Temple's inequality for atoms coupled to cavities on a triangle with a tail

The bonds ⟨ij⟩ are 1–2, 1–3, 2–3, 3–4. N bosonic excitations hop by −Σ t(bᵢ†bⱼ + bⱼ†bᵢ). On site 4 a two-level atom holds at most one, at energy δ, and elsewhere a cavity holds any number, at energy 0. Enclose the lowest eigenvalue E₀ for
  (a) N = 2; t = 1; δ = 4
  (b) N = 2; t = 2 on 3–4 and 1 elsewhere; δ = 0
  (c) N = 2; t = 3 on 3–4 and 1 elsewhere; δ = 2

Bounds on energies and overlaps are rounded outwards (lower ones down, upper ones up). Percentages come from the rounded numbers as printed.

(a) Use the symmetric wavefunction ψ of the N positions, labelled by the sites' occupations. A hop from a site with n bosons then carries a factor n. No off-diagonal element is positive, so by Perron–Frobenius some ground state is nonnegative and has every symmetry. Up to the site permutation (1 2), the amplitudes (with their weights) are ψ₁ on 2000 (2), ψ₂ on 1100 (2), ψ₃ on 1010 (4), ψ₄ on 1001 (4), ψ₅ on 0020 (1), ψ₆ on 0011 (2). The weight w counts the configurations that share an amplitude, times N!/Π nᵢ!. H is symmetric for the squared norm Σ wψ², and ⟨H⟩ = Σ wψ(Hψ)/Σ wψ². On the amplitudes, H acts as
  (Hψ)₁ = −2ψ₂ − 2ψ₃
  (Hψ)₂ = −2ψ₁ − 2ψ₃
  (Hψ)₃ = −ψ₁ − ψ₂ − ψ₃ − ψ₄ − ψ₅
  (Hψ)₄ = −ψ₃ + 3ψ₄ − ψ₆
  (Hψ)₅ = −4ψ₃ − 2ψ₆
  (Hψ)₆ = −2ψ₄ − ψ₅ + 4ψ₆

Delete row and column 3. What is left maps (1, 1, 1, 1, 1) to (−2, −2, 2, −2, 1), so none of its levels is below the smallest entry-by-entry ratio of the second vector to the first (Barta). By interlacing, the second level of these equations is at least β = −2. Then ⟨(H − E₀)(H − β)⟩ ≥ 0 gives E₀ ≥ ⟨H⟩ − σ²/(β − ⟨H⟩), for a state of variance σ² with ⟨H⟩ < β (Temple), while E₀ ≤ ⟨H⟩.

ψ = (4, 4, 4, 1, 4, 1) has Hψ = (−16, −16, −17, −2, −18, −2), and
  ⟨ψ|ψ⟩ = 32 + 32 + 64 + 4 + 16 + 2 = 150
  ⟨ψ|Hψ⟩ = −128 − 128 − 272 − 8 − 72 − 4 = −612
  ⟨Hψ|Hψ⟩ = 512 + 512 + 1156 + 16 + 324 + 8 = 2528
So ⟨H⟩ = −612/150 = −4.08 and σ² = 2528/150 − (612/150)² ≈ 0.2069. In terms of the three sums, Temple's bound is (β⟨ψ|Hψ⟩ − ⟨Hψ|Hψ⟩)/(β⟨ψ|ψ⟩ − ⟨ψ|Hψ⟩), so E₀ ≥ [−2·(−612) − 2528]/[−2·150 + 612] = −163/39 ≥ −4.1795.

ψ = (12, 12, 13, 2, 14, 2) has Hψ = (−50, −50, −53, −9, −56, −10), and
  ⟨ψ|ψ⟩ = 288 + 288 + 676 + 16 + 196 + 8 = 1472
  ⟨ψ|Hψ⟩ = −1200 − 1200 − 2756 − 72 − 784 − 40 = −6052
  ⟨Hψ|Hψ⟩ = 5000 + 5000 + 11236 + 324 + 3136 + 200 = 24896
So ⟨H⟩ = −6052/1472 = −1513/368 ≤ −4.1114 and σ² = 24896/1472 − (6052/1472)² ≈ 0.0093. Then E₀ ≥ [−2·(−6052) − 24896]/[−2·1472 + 6052] = −1066/259 ≥ −4.1159. This state's squared overlap with the ground state is at least (β − ⟨H⟩)/(β − E₀) (Eckart), and so by the lower bound at least 0.997.

Hence −4.1159 ≤ E₀ ≤ −4.1114, a gap of 0.11% of the trial energy's depth below the best unsymmetrized configuration (at 0). Numerically (uncertified) E₀ ≈ −4.11307, so the lower bound has 63% of the slack.

(b) Now
  (Hψ)₁ = −2ψ₂ − 2ψ₃
  (Hψ)₂ = −2ψ₁ − 2ψ₃
  (Hψ)₃ = −ψ₁ − ψ₂ − ψ₃ − 2ψ₄ − ψ₅
  (Hψ)₄ = −2ψ₃ − ψ₄ − ψ₆
  (Hψ)₅ = −4ψ₃ − 4ψ₆
  (Hψ)₆ = −2ψ₄ − 2ψ₅

Delete row and column 3. What is left maps (1, 1, 2, 5, 4) to (−2, −2, −6, −16, −14), so β = −7/2.

ψ = (2, 2, 3, 2, 4, 2) has Hψ = (−10, −10, −15, −10, −20, −12), and
  ⟨ψ|ψ⟩ = 8 + 8 + 36 + 16 + 16 + 8 = 92
  ⟨ψ|Hψ⟩ = −40 − 40 − 180 − 80 − 80 − 48 = −468
  ⟨Hψ|Hψ⟩ = 200 + 200 + 900 + 400 + 400 + 288 = 2388
So ⟨H⟩ = −468/92 = −117/23 ≤ −5.0869 and σ² = 2388/92 − (468/92)² ≈ 0.0794. Then E₀ ≥ [−(7/2)·(−468) − 2388]/[−(7/2)·92 + 468] = −375/73 ≥ −5.1370.

ψ = (7, 7, 11, 8, 16, 9) has Hψ = (−36, −36, −57, −39, −80, −48), and
  ⟨ψ|ψ⟩ = 98 + 98 + 484 + 256 + 256 + 162 = 1354
  ⟨ψ|Hψ⟩ = −504 − 504 − 2508 − 1248 − 1280 − 864 = −6908
  ⟨Hψ|Hψ⟩ = 2592 + 2592 + 12996 + 6084 + 6400 + 4608 = 35272
So ⟨H⟩ = −6908/1354 = −3454/677 ≤ −5.1019 and σ² = 35272/1354 − (6908/1354)² ≈ 0.0206. Then E₀ ≥ [−(7/2)·(−6908) − 35272]/[−(7/2)·1354 + 6908] = −3698/723 ≥ −5.1148. This state's squared overlap with the ground state is at least 0.992.

Hence −5.1148 ≤ E₀ ≤ −5.1019, a gap of 0.25% of the trial energy's depth below the best unsymmetrized configuration (at 0). Numerically E₀ ≈ −5.1050, so the lower bound has 76% of the slack.

(c) Now
  (Hψ)₁ = −2ψ₂ − 2ψ₃
  (Hψ)₂ = −2ψ₁ − 2ψ₃
  (Hψ)₃ = −ψ₁ − ψ₂ − ψ₃ − 3ψ₄ − ψ₅
  (Hψ)₄ = −3ψ₃ + ψ₄ − ψ₆
  (Hψ)₅ = −4ψ₃ − 6ψ₆
  (Hψ)₆ = −2ψ₄ − 3ψ₅ + 2ψ₆

Delete row and column 3. What is left maps (1, 1, 1, 5, 3) to (−2, −2, −2, −18, −11), so β = −11/3.

ψ = (1, 1, 2, 1, 4, 2) has Hψ = (−6, −6, −11, −7, −20, −10), and
  ⟨ψ|ψ⟩ = 2 + 2 + 16 + 4 + 16 + 8 = 48
  ⟨ψ|Hψ⟩ = −12 − 12 − 88 − 28 − 80 − 40 = −260
  ⟨Hψ|Hψ⟩ = 72 + 72 + 484 + 196 + 400 + 200 = 1424
So ⟨H⟩ = −260/48 = −65/12 ≤ −5.4166 and σ² = 1424/48 − (260/48)² ≈ 0.3264. Then E₀ ≥ [−(11/3)·(−260) − 1424]/[−(11/3)·48 + 260] = −353/63 ≥ −5.6032.

ψ = (3, 3, 5, 3, 8, 4) has Hψ = (−16, −16, −28, −16, −44, −22), and
  ⟨ψ|ψ⟩ = 18 + 18 + 100 + 36 + 64 + 32 = 268
  ⟨ψ|Hψ⟩ = −96 − 96 − 560 − 192 − 352 − 176 = −1472
  ⟨Hψ|Hψ⟩ = 512 + 512 + 3136 + 1024 + 1936 + 968 = 8088
So ⟨H⟩ = −1472/268 = −368/67 ≤ −5.4925 and σ² = 8088/268 − (1472/268)² ≈ 0.0111. Then E₀ ≥ [−(11/3)·(−1472) − 8088]/[−(11/3)·268 + 1472] = −2018/367 ≥ −5.4987. This state's squared overlap with the ground state is at least 0.996.

Hence −5.4987 ≤ E₀ ≤ −5.4925, a gap of 0.11% of the trial energy's depth below the best unsymmetrized configuration (at 0). Numerically E₀ ≈ −5.49409, so the lower bound has 74% of the slack.